Is the CCSD density matrix that of any state? Cyclic N₃H₃ with N1–N2 and N2–N3 at 1.7 Å, (6e, 6o)

The model geometry is Cs, with these bond lengths in Å: N1–N2, N2–N3 1.43; N1–N3 1.43; N1–H1, N3–H3 1.02; N2–H2 1.02. Angles: H2–N2–N1 106°, H1–N1–N2 105°. Dihedrals: N3–N2–N1–H1 −105°, H2–N2–N1–N3 about −100°. From there N1–N2 and N2–N3 are set to 1.7 Å, with the other exactly given coordinates fixed. H is the Coulomb Hamiltonian of 6 electrons in the 6 natural orbitals of a ¹A′ CASSCF/def2-SVP solution, with 9 inner orbitals (6 a′, 3 a″) kept full. This finite model is defined by its integrals in double precision, and its lower bounds say nothing about the continuum.

Orbitals (Cs labels; main atomic weights):
1 (a′): σ(N2–H2); N2 2p 54%, H2 1s 36%
2 (a′): σ(N1–N2, N2–N3); N1/N3 2p 57%, N2 2p 42%
3 (a″): σ(N1–N2, N2–N3); N2 2p 58%, N1/N3 2p 41%
4 (a″): σ*(N1–N2, N2–N3); N1/N3 2p 57%, N2 2p 40%
5 (a′): σ*(N1–N2, N2–N3); N2 2p 50%, N1/N3 2p 38%
6 (a′): σ*(N2–H2); H2 1s 57%, N2 2p 26%

The determinant Φ with occupations |222000⟩ lies at −164.7426 hartree. E is H's lowest singlet eigenvalue, in millihartree (mEh) from there, and −E will be called the correlation energy. Which positivity conditions do the CCSD moments break, and does that take the CCSD energy below E?

Energy bounds are rounded outwards (lower ones down, upper ones up), and the Hartree–Fock, MP2, CCSD and CCSD(T) energies towards E. The bounds' gaps, and the percentages that follow, come from the printed numbers.

⟨H⟩ is linear in the one- and two-electron density matrices (the moments), so its minimum under conditions that every state obeys is a lower bound, here certified in interval arithmetic. The minimizing moments are called the optimum. With annihilators a, occupations n = a†a and their total N, ⟨B†B⟩ ≥ 0 for any linear combination B of monomials aa (D), a†a† (Q) or a†a (G). For aaa (T1) or a†aa (T2), the three-electron terms cancel in ⟨B†B + BB†⟩ ≥ 0. The moments are spin-invariant, and obey the sum rules ⟨X(N − 6)⟩ = ⟨XS_z⟩ = 0 for X = 1 or a†a.

Full CI (95 ¹A′ functions) gives a state Ψ with the leading weights |222000⟩ 0.897, |211110⟩ 0.037, |220200⟩ 0.028, |202020⟩ 0.012, |022002⟩ 0.0075, |202200⟩ 0.0049. Ψ proves E ≤ −129.419 and is numerically exact, so a lower bound's gap to that is its own slack. MP2, CCSD (iterated from the CISD amplitudes) and CCSD(T) are floating-point values for the same H, on the restricted Hartree–Fock solution that Φ relaxes to. Its HOMO–LUMO gap is 0.67 hartree. In mEh from Φ, it lies at −1.530, MP2 at −100.367, CCSD at −127.744 and CCSD(T) at −128.493.

The CCSD moments are symmetrized matrix elements between its left (Λ) and right states. They obey the sum rules and give its energy, but since the two states differ, squares need not be positive. Like the optima, they are uncertified. In this selection, n with no arrow counts both spins, and S is an orbital's spin.
rounded mean of | Ψ | CCSD | DQG+T1+T2 | DQG
n₁ | 1.976 | 1.976 | 1.976 | 1.972
n₂ | 1.919 | 1.923 | 1.917 | 1.914
n₃ | 1.890 | 1.893 | 1.890 | 1.878
n₄ | 0.113 | 0.109 | 0.113 | 0.123
n₅ | 0.079 | 0.076 | 0.081 | 0.086
n₆ | 0.023 | 0.023 | 0.024 | 0.027
a†₄↑a†₄↓a₃↓a₃↑ | −0.166 | −0.164 | −0.166 | −0.189
a†₅↑a†₅↓a₂↓a₂↑ | −0.116 | −0.112 | −0.118 | −0.140
a†₆↑a†₆↓a₁↓a₁↑ | −0.091 | −0.091 | −0.092 | −0.102
S₂·S₃ | −0.025 | −0.026 | −0.026 | −0.023
S₄·S₅ | −0.025 | −0.026 | −0.026 | −0.024

An eigenvalue is the least value of a condition's mean square over B with coefficients of norm 1. For the CCSD moments:
condition | eigenvalue | its operator B
D | −0.00032 | 0.95 a₅↓a₅↑ − 0.25 a₄↓a₄↑ − 0.10 a₆↓a₆↑ + …
Q | −0.00032 | 0.69 a†₂↑a†₃↓ − 0.69 a†₂↓a†₃↑ − 0.14 a†₄↑a†₅↓ + 0.14 a†₄↓a†₅↑ + …
G | −0.00042 | 0.50 a†₃↑a₅↑ + 0.50 a†₃↓a₅↓ − 0.49 a†₂↑a₄↑ − 0.49 a†₂↓a₄↓ + …
T1 | above −10⁻⁵ | –
T2 | −0.00088 | 0.38 a†₅↑a₄↑a₂↑ − 0.36 n₄↑a₃↑ − 0.33 n₅↑a₃↑ − 0.32 n₄↓a₃↑ − 0.31 n₅↓a₃↑ + …

CCSD violates D, for example on orbitals 2, 3 [σ(N1–N2, N2–N3)] and 4, 5 [σ*(N1–N2, N2–N3)]. Take B₁ = a₃↓a₂↑, B₂ = a₃↑a₂↓ and B₃ = a₅↓a₄↑.
rounded mean of | Ψ | CCSD
B₁†B₁ = n₂↑n₃↓ | 0.92520 | 0.92660
B₂†B₂ = n₂↓n₃↑ | 0.92520 | 0.92660
B₃†B₃ = n₄↑n₅↓ | 0.02070 | 0.01843
B₁†B₂ = a†₂↑a†₃↓a₃↑a₂↓ | −0.01696 | −0.01766
B₁†B₃ = a†₂↑a†₃↓a₅↓a₄↑ | 0.07855 | 0.07888
B₂†B₃ = a†₂↓a†₃↑a₅↓a₄↑ | −0.10861 | −0.10642
For B = 2B₁ − 3B₂ − 25B₃, the last column gives ⟨B†B⟩ = 4×0.92660 + 9×0.92660 + 625×0.01843 + 12×0.01766 − 100×0.07888 − 150×0.10642 = −0.07453, against 1.02212 in Ψ.

CCSD violates Q, for example on orbitals 2, 3 [σ(N1–N2, N2–N3)] and 5 [σ*(N1–N2, N2–N3)]. Take B₁ = a†₅↑a†₅↓, B₂ = a†₃↑a†₃↓ and B₃ = a†₂↑a†₂↓.
rounded mean of | Ψ | CCSD
B₁†B₁ = (1−n₅↑)(1−n₅↓) = 1 − n₅↑ − n₅↓ + n₅↑n₅↓ | 0.94027 | 0.94156
B₂†B₂ = (1−n₃↑)(1−n₃↓) = 1 − n₃↑ − n₃↓ + n₃↑n₃↓ | 0.03447 | 0.03265
B₃†B₃ = (1−n₂↑)(1−n₂↓) = 1 − n₂↑ − n₂↓ + n₂↑n₂↓ | 0.02053 | 0.01784
B₁†B₂ = a₅↓a₅↑a†₃↑a†₃↓ = a†₃↑a†₃↓a₅↓a₅↑ | −0.05965 | −0.06215
B₁†B₃ = a₅↓a₅↑a†₂↑a†₂↓ = a†₂↑a†₂↓a₅↓a₅↑ | −0.11563 | −0.11168
B₂†B₃ = a₃↓a₃↑a†₂↑a†₂↓ = a†₂↑a†₂↓a₃↓a₃↑ | 0.01849 | 0.01921
For B = B₁ − 4B₂ + 10B₃, the last column gives ⟨B†B⟩ = 0.94156 + 16×0.03265 + 100×0.01784 + 8×0.06215 − 20×0.11168 − 80×0.01921 = −0.02524, against 0.23019 in Ψ.

CCSD violates G, for example on orbitals 2, 3 [σ(N1–N2, N2–N3)] and 4, 5 [σ*(N1–N2, N2–N3)]. Take B₁ = a†₅↑a₃↓, B₂ = a†₄↑a₂↓ and B₃ = a†₃↑a₅↓.
rounded mean of | Ψ | CCSD
B₁†B₁ = n₃↓(1−n₅↑) = n₃↓ − n₃↓n₅↑ | 0.92370 | 0.92475
B₂†B₂ = n₂↓(1−n₄↑) = n₂↓ − n₂↓n₄↑ | 0.92246 | 0.92403
B₃†B₃ = (1−n₃↑)n₅↓ = n₅↓ − n₃↑n₅↓ | 0.01801 | 0.01593
B₁†B₂ = a†₃↓a₅↑a†₄↑a₂↓ = −a†₃↓a†₄↑a₅↑a₂↓ | −0.01401 | −0.01468
B₁†B₃ = a†₃↓a₅↑a†₃↑a₅↓ = −a†₃↑a†₃↓a₅↓a₅↑ | 0.05965 | 0.06215
B₂†B₃ = a†₂↓a₄↑a†₃↑a₅↓ = a†₂↓a†₃↑a₅↓a₄↑ | −0.10861 | −0.10642
For B = B₁ − 2B₂ − 17B₃, the last column gives ⟨B†B⟩ = 0.92475 + 4×0.92403 + 289×0.01593 + 4×0.01468 − 34×0.06215 − 68×0.10642 = −0.06630, against 0.46089 in Ψ.

The lower bounds L are:
conditions | L | gap over −E | seconds
DQ | −531.784 | 311% | 0.03
DQG | −137.912 | 6.6% | 0.06
DQG+T1 | −132.120 | 2.1% | 0.1
DQG+T1+T2 | −130.019 | 0.46% | 0.5
Each comes with an identity ⟨H⟩ − L = a sum of squares, which holds for any moments that obey the sum rules. Split by condition, the certificates found give, in mEh:
certificate | moments | D | Q | G | T1 | T2 | rounding | ⟨H⟩ − L
DQ | Ψ | 194.548 | 207.816 | – | – | – | 0.001 | 402.365
DQ | CCSD | 194.723 | 209.317 | – | – | – | 0.000 | 404.040
DQG | Ψ | 0.406 | 1.148 | 6.938 | – | – | 0.001 | 8.493
DQG | CCSD | 0.398 | 1.024 | 8.746 | – | – | 0.000 | 10.168
DQG+T1 | Ψ | 0.163 | 0.201 | 1.704 | 0.632 | – | 0.001 | 2.701
DQG+T1 | CCSD | 0.032 | −0.004 | 3.569 | 0.779 | – | 0.000 | 4.376
DQG+T1+T2 | Ψ | 0.002 | 0.003 | 0.318 | 0.008 | 0.268 | 0.001 | 0.600
DQG+T1+T2 | CCSD | −0.001 | −0.001 | 1.415 | 0.027 | 0.834 | 0.001 | 2.275

CCSD is at least 1.675 mEh above E (about 1.3% of −E), although no state has its moments. CCSD(T) is at least 0.926 mEh above E (about 0.72% of −E). MP2 is at least 29.052 mEh above E (about 22% of −E).